Grand potential of free fermions on the edge-decorated diamond lattice at T = 1/2

The infinite edge-decorated diamond lattice has sites A to F in each cell (r₁,r₂,r₃). The bonds are A–B, A–F(0,0,−1), B–C, B–D, B–E(−1,0,0), C–F(0,−1,0), D–F, E–F and their translates, where a bare letter means cell 0. Spinless fermions hop with the one-particle matrix h, whose elements are −1 on every bond, with site energies 1 measured from the chemical potential. With Boltzmann's constant 1, bound W = 1/2 − T ln 2 − Ω, where Ω is the grand potential per site.

Bounds are rounded outwards (lower ones down, upper ones up), and the gaps between them come from the printed numbers.

Over h's eigenvalues ε, Ω = ⟨ε⟩/2 − T⟨ln 2cosh(ε/2T)⟩. So W is the mean of g(x) = (1/2) ln cosh(√x) over the spectrum of x = h². As a sum of T ln(1 + x/ν²) over Matsubara frequencies ν, g has derivatives of alternating sign. The absolute entries of h map the site weights (2, 3, 2, 2, 2, 3) to (8, 11, 8, 8, 8, 11), at most 4 times as much, so x ≤ 16.

Summing the squares in a row of hᵏ gives the diagonal of h²ᵏ.
At A, C, D and E, h²: 3×1² = 3; h⁴: 3² + 2×2² + 6×1² = 23; h⁶: 2×8² + 7² + 6×3² + 6×1² = 237; h⁸: 2×24² + 23² + 6×12² + 6×4² + 18×1² = 2659.
At B and F, h²: 5×1² = 5; h⁴: 5² + 4×2² + 4×1² = 45; h⁶: 13² + 4×8² + 4×3² + 12×1² = 473; h⁸: 45² + 4×24² + 4×14² + 12×4² + 12×1² = 5317.

For k = 0, 1, …, the moments mₖ = ⟨xᵏ⟩ begin 1, 11/3, 91/3, 947/3, 3545, 124211/3, 1488499/3, 18176939/3. The means of (16 − x)xᵏ begin 37/3, 85/3, 509/3, 4517/3, 45949/3, 498877/3.

A Gauss, Radau or Lobatto rule replaces the spectrum by a few weighted nodes with the same moments up to order K, fixing none, one or both ends of x's range as nodes. The others are the roots of a polynomial that is orthogonal under the weight which vanishes at those ends. The rule integrates a Hermite interpolant of g, whose remainder has one sign, so rules with a node at 0 give lower bounds and the others upper bounds.
K = 1: Lobatto gives (37/48) g(0) + (11/48) g(16), so W ≥ 0.378.
   Gauss gives g(11/3), so W ≤ 0.622.
K = 2: Radau gives (152/273) g(0) + (121/273) g(91/11), so W ≥ 0.484.
   Radau gives 0.9001 g(85/37) + (152/1521) g(16) ≈ 0.3914 + 0.1653, so W ≤ 0.557.
K = 3: Lobatto gives 0.4751 g(0) + 0.4726 g(509/85) + (89/1702) g(16) ≈ 0 + 0.416 + 0.086, so W ≥ 0.502.
   Gauss, from the roots of 19x² − 230x + 267, gives 0.7510 g(1.301) + 0.2490 g(10.80) ≈ 0.205 + 0.323, so W ≤ 0.528.
K = 4: Radau, from the roots of 267x² − 3851x + 8872, gives 0.3213 g(0) + 0.48101 g(2.8782) + 0.19768 g(11.545) ≈ 0 + 0.2493 + 0.2674, so W ≥ 0.5167.
   Radau, from the roots of 1451x² − 15483x + 15608, gives 0.7140 g(1.127) + 0.26559 g(9.543) + 0.020459 g(16) ≈ 0.1719 + 0.3185 + 0.0338, so W ≤ 0.5242.
K = 5: Lobatto, from the roots of 7804x² − 100407x + 186547, gives 0.2613 g(0) + 0.5062 g(2.252) + 0.22145 g(10.614) + 0.01101 g(16) ≈ 0 + 0.2167 + 0.2841 + 0.0182, so W ≥ 0.5190.
   Gauss, from the roots of 1069x³ − 20851x² + 101284x − 76342, gives 0.6488 g(0.9196) + 0.2084 g(6.343) + 0.1428 g(12.24) ≈ 0.1307 + 0.1909 + 0.2004, so W ≤ 0.5220.
K = 6: Radau, from the roots of 76342x³ − 1680799x² + 9998605x − 11823052, gives 0.1731 g(0) + 0.535567 g(1.56486) + 0.17735 g(7.8590) + 0.113936 g(12.5929) ≈ 0 + 0.170456 + 0.187451 + 0.162719, so W ≥ 0.52062.
   Radau, from the roots of 194990x³ − 3455979x² + 14768417x − 10188972, gives 0.6203 g(0.8514) + 0.2036 g(5.306) + 0.171213 g(11.5661) + 0.004872 g(16) ≈ 0.11669 + 0.16494 + 0.23190 + 0.00806, so W ≤ 0.52159.

Gaps are relative to the last row's midpoint, W ≈ 0.521, and some odd K are skipped.
K | W ≥ | W ≤ | gap/W
6 | 0.52062 | 0.52159 | 0.19%
7 | 0.52089 | 0.52129 | 0.077%
8 | 0.52104 | 0.52121 | 0.033%
10 | 0.521095 | 0.521122 | 0.0052%
12 | 0.5211046 | 0.5211092 | 0.00088%
14 | 0.52110606 | 0.52110684 | 0.00015%
These rules and 14 exact moments took 0.9 s. The high-temperature series begins 11/12 − 91/72 + 947/270 − 12053/1008 ≈ −8.797, with growing terms. At K = 8, knowing only x ≤ 32 gives W ≤ 0.52125, and having no ceiling W ≤ 0.52129, which multiply the gap by 1.2 and 1.5.

The derivatives of ½√x tanh(√x/2T) and of √x alternate too. At K = 14, the first gives the energy −0.2356179 ≤ ⟨H − μN⟩ ≤ −0.2356088 per site, hence for the entropy s = (⟨H − μN⟩ − Ω)/T, 0.264123 ≤ s ≤ 0.264144. The second gives −0.3142 ≤ Ω ≤ −0.3075 at T = 0.